Casimir bounds for Fe₈ as a triple cubane

All 8 sites are Fe³⁺ (s = 5/2). H = Σ J Sᵢ·Sⱼ over 16 bonds (model values, cm⁻¹):
J = 60 on 1–2, 3–4, 5–7, 5–8, 6–7, 6–8, 7–8
J = 30 on 1–4, 2–4, 4–5, 4–6
J = 10 on 1–3, 2–3, 3–5, 3–6, 5–6
Bound E₀, the lowest of its 1,679,616 energies, by splitting H into solvable pieces.

Bounds are rounded outwards (lower ones down, upper ones up). Gaps, the slack and its shares come from the printed numbers.

If H is a sum of pieces, E₀ is at least the sum of their lowest eigenvalues. S(A) sums the spins on the sites A, so S(A)² = Σ s(s+1) + 2Σ Sᵢ·Sⱼ. Two such spins of sizes a and b, coupled to c (written a ⊗ b → c), have S(A)·S(B) = [c(c+1) − a(a+1) − b(b+1)]/2. Images are under the 8 symmetries generated by (1 2), (7 8) and (5 6).

Minimizing each bond, E₀ ≥ −7×60×(5/2)×(5/2 + 1) − 5×10×(5/2)×(5/2 + 1) − 4×30×(5/2)×(5/2 + 1) = −5162.5. That would need S₃·S(1,2,4,5,6) = −5×8.75 = −43.75, below its minimum −33.75.

A star is a site with some of its neighbours. A linear program shares the couplings among stars:
  5 S₃·S(1,4,5) ≥ −5×(5/2)×(15/2 + 1) = −106.25; likewise S₃·S(1,4,6), S₃·S(2,4,5) and S₃·S(2,4,6)
  30 S₄·S(3,5,6) ≥ −30×(5/2)×(15/2 + 1) = −637.5
  5 S₅·S(6,7,8) ≥ −5×(5/2)×(15/2 + 1) = −106.25; likewise S₆·S(5,7,8)
  30 S₇·S(5,6,8) ≥ −30×(5/2)×(15/2 + 1) = −637.5; likewise S₈·S(5,6,7)
  30 S₁·S(2,4) ≥ −30×(5/2)×(5 + 1) = −450; likewise S₂·S(1,4)
  25 S₅·S(7,8) ≥ −25×(5/2)×(5 + 1) = −375; likewise S₆·S(7,8)
  10 S₃·S₄ ≥ −10×(5/2)×(5/2 + 1) = −87.5
Pairs in several pieces get their full J: 2×30 = 60 on 1–2, 7–8; 2×5 = 10 on 1–3, 3–5, 5–6; 30 + 10 + 4×5 = 60 on 3–4; 30 + 25 + 5 = 60 on 5–7 (and pairs equivalent by symmetry). So E₀ ≥ −4×106.25 − 637.5 − 2×106.25 − 2×637.5 − 2×450 − 2×375 − 87.5 = −4287.5. No weights do better: ⟨Sᵢ·Sⱼ⟩ = −8.75 on 1–2, 3–4; −6.25 on 1–3, 1–4, 2–3, 2–4, 3–5, 3–6, 4–5, 4–6, 5–6, 7–8; −7.5 on 5–7, 5–8, 6–7, 6–8 obeys all such inequalities at this energy. But it makes S(1,2,3,4)² = 35 + 2×(−2×8.75 − 4×6.25) = −50, below its minimum 0.

Adding triangles and tetrahedra:
  5 S(1,2,3,4)² ≥ 0
  10 S₄·S(3,5,6) ≥ −10×(5/2)×(15/2 + 1) = −212.5
  30 S(5,6,7,8)² ≥ 0
  10 S(1,2,4)² ≥ 10×(1/2)×(3/2) = 7.5
  5 S(3,4,5)² ≥ 5×(1/2)×(3/2) = 3.75; likewise S(3,4,6)²
  10 S₄·S(3,5) ≥ −10×(5/2)×(5 + 1) = −150; likewise S₄·S(3,6)
  30 S₁·S₂ ≥ −30×(5/2)×(5/2 + 1) = −262.5
  −50 S₅·S₆ ≥ −50×(5/2)×(5/2) = −312.5
Pairs in several pieces get their full J: 30 + 20 + 10 = 60 on 1–2; 20 + 10 = 30 on 1–4; 6×10 = 60 on 3–4; 3×10 = 30 on 4–5; 60 − 50 = 10 on 5–6 (and pairs equivalent by symmetry). Subtract the squares' s(s+1) terms, 200×8.75 = 1750. So E₀ ≥ −212.5 + 7.5 + 2×3.75 − 2×150 − 262.5 − 312.5 − 1750 = −2822.5. Bicliques such as S(3,4)·S(1,2,5,6) gain nothing.

S(A)², S(B)² and S(A)·S(B) commute, so mixed pieces are solvable too, bonded or not:
  30 S₄·S(1,2,3) + 11 S(1,2,3)² is least at 5/2 ⊗ 5/2 → 0: 30×(−8.75) + 11×8.75 = −166.25
  30 S₄·S(3,5,6) + 5 S(3,5,6)² is least at 5/2 ⊗ 15/2 → 5: 30×(−21.25) + 5×63.75 = −318.75
  −12 S₃·S(1,2) + 19 S(1,2)² is least at 5/2 ⊗ 0 → 5/2: −12×0 + 19×0 = 0
  60 S₅·S(7,8) + 15 S(7,8)² is least at 5/2 ⊗ 5 → 5/2: 60×(−15) + 15×30 = −450 [2 images]
Pairs in several pieces get their full J: 38 + 22 = 60 on 1–2; 22 − 12 = 10 on 1–3; 2×30 = 60 on 3–4, 7–8 (and pairs equivalent by symmetry). Subtract the squares' s(s+1) terms, 146×8.75 = 1277.5. So E₀ ≥ −166.25 − 318.75 − 2×450 − 1277.5 = −2662.5.

Any state's mean energy bounds E₀ from above. A collinear state with 2, 3, 5, 6 down frustrates 1–4, 2–3, 3–5, 3–6, 5–6, 7–8 and gives −6×375 − 3×187.5 − 62.5 + 4×62.5 + 187.5 + 375 = −2062.5. In a coupled state Sᵢ acts as gᵢS(A) (projection theorem), with g = 1 at first. Joining A to B adds the energy K times the product S(A)·S(B), where K = Σ J gᵢgⱼ over the bonds between them:
  Align S(4,7) to 5: g = 1/2.
  Align S(5,6) to 5: g = 1/2, inner bonds 10×6.25 = 62.5.
  S(5,6) with S₈, 5 ⊗ 5/2 → 5/2: product (8.75 − 30 − 8.75)/2 = −15, K = 2×60×(1/2) = 60, energy −900; g scales by (30 − 15)/8.75 = 12/7 and −5/7.
  S₃ with S(5,6,8), 5/2 ⊗ 5/2 → 5: product (30 − 8.75 − 8.75)/2 = 6.25, K = 2×10×(6/7) = 120/7, energy 750/7; g scales by 1/2 and 1/2.
  S₁ with S₂, 5/2 ⊗ 5/2 → 0: product (0 − 8.75 − 8.75)/2 = −8.75, K = 60, energy −525.
  S(3,5,6,8) with S(4,7), 5 ⊗ 5 → 0: product (0 − 30 − 30)/2 = −30, K = 60×(1/2)×(1/2) + 2×30×(3/7)×(1/2) + 2×60×(3/7)×(1/2) + 60×(−5/14)×(1/2) = 300/7, energy −9000/7.
So E₀ ≤ 62.5 − 900 + 750/7 − 525 − 9000/7 = −35575/14, with S = 0.

method | certified E₀ | relative gap to −2579.1
16 bonds | ≥ −5162.5 | 100%
+ 120 stars | ≥ −4287.5 | 66%
+ 15 triangles and tetrahedra | ≥ −2822.5 | 9.4%
+ 27 bicliques | ≥ −2822.5 | 9.4%
5 pieces as above | ≥ −2662.5 | 3.2%
SDP, ⟨O†O⟩ ≥ 0 for O linear in the spins (13 moments, <0.1 s) | ≥ −2916.7 | 13%
SDP, O quadratic (137 moments, <0.1 s) | ≥ −2583.9 | 0.19%
collinear | ≤ −2062.5 | 20%
coupled | ≤ −2541.0 | 1.5%
matrix-product state (8 multiplets kept, S = 0, 0.7 s) | ≤ −2579.1 | 0

Uncertified ⟨Sᵢ·Sⱼ⟩, averaged over images, in the matrix-product state (coupled state in brackets): −8.75 (−8.75) on 1–2, 0.00 (0.00) on 1–3, 0.00 (0.00) on 1–4, −8.16 (−7.50) on 3–4, 5.49 (5.36) on 3–5, −5.79 (−6.43) on 4–5, 6.25 (6.25) on 5–6, −7.35 (−6.96) on 5–7, 6.25 (5.36) on 7–8. The last split's slack, −2579.1 + 2662.5 = 83.4, divides among its pieces by how far their means in that state (from unrounded correlations) exceed their minima:
piece | mean | minimum | share with images
60 S₅·S(7,8) + 15 S(7,8)² | −432.3 | −450 | 42%
30 S₄·S(3,5,6) + 5 S(3,5,6)² | −288.5 | −318.75 | 36%
30 S₄·S(1,2,3) + 11 S(1,2,3)² | −148.6 | −166.25 | 21%
−12 S₃·S(1,2) + 19 S(1,2)² | 0 | 0 | 0%
Rounding makes the shares total 99%.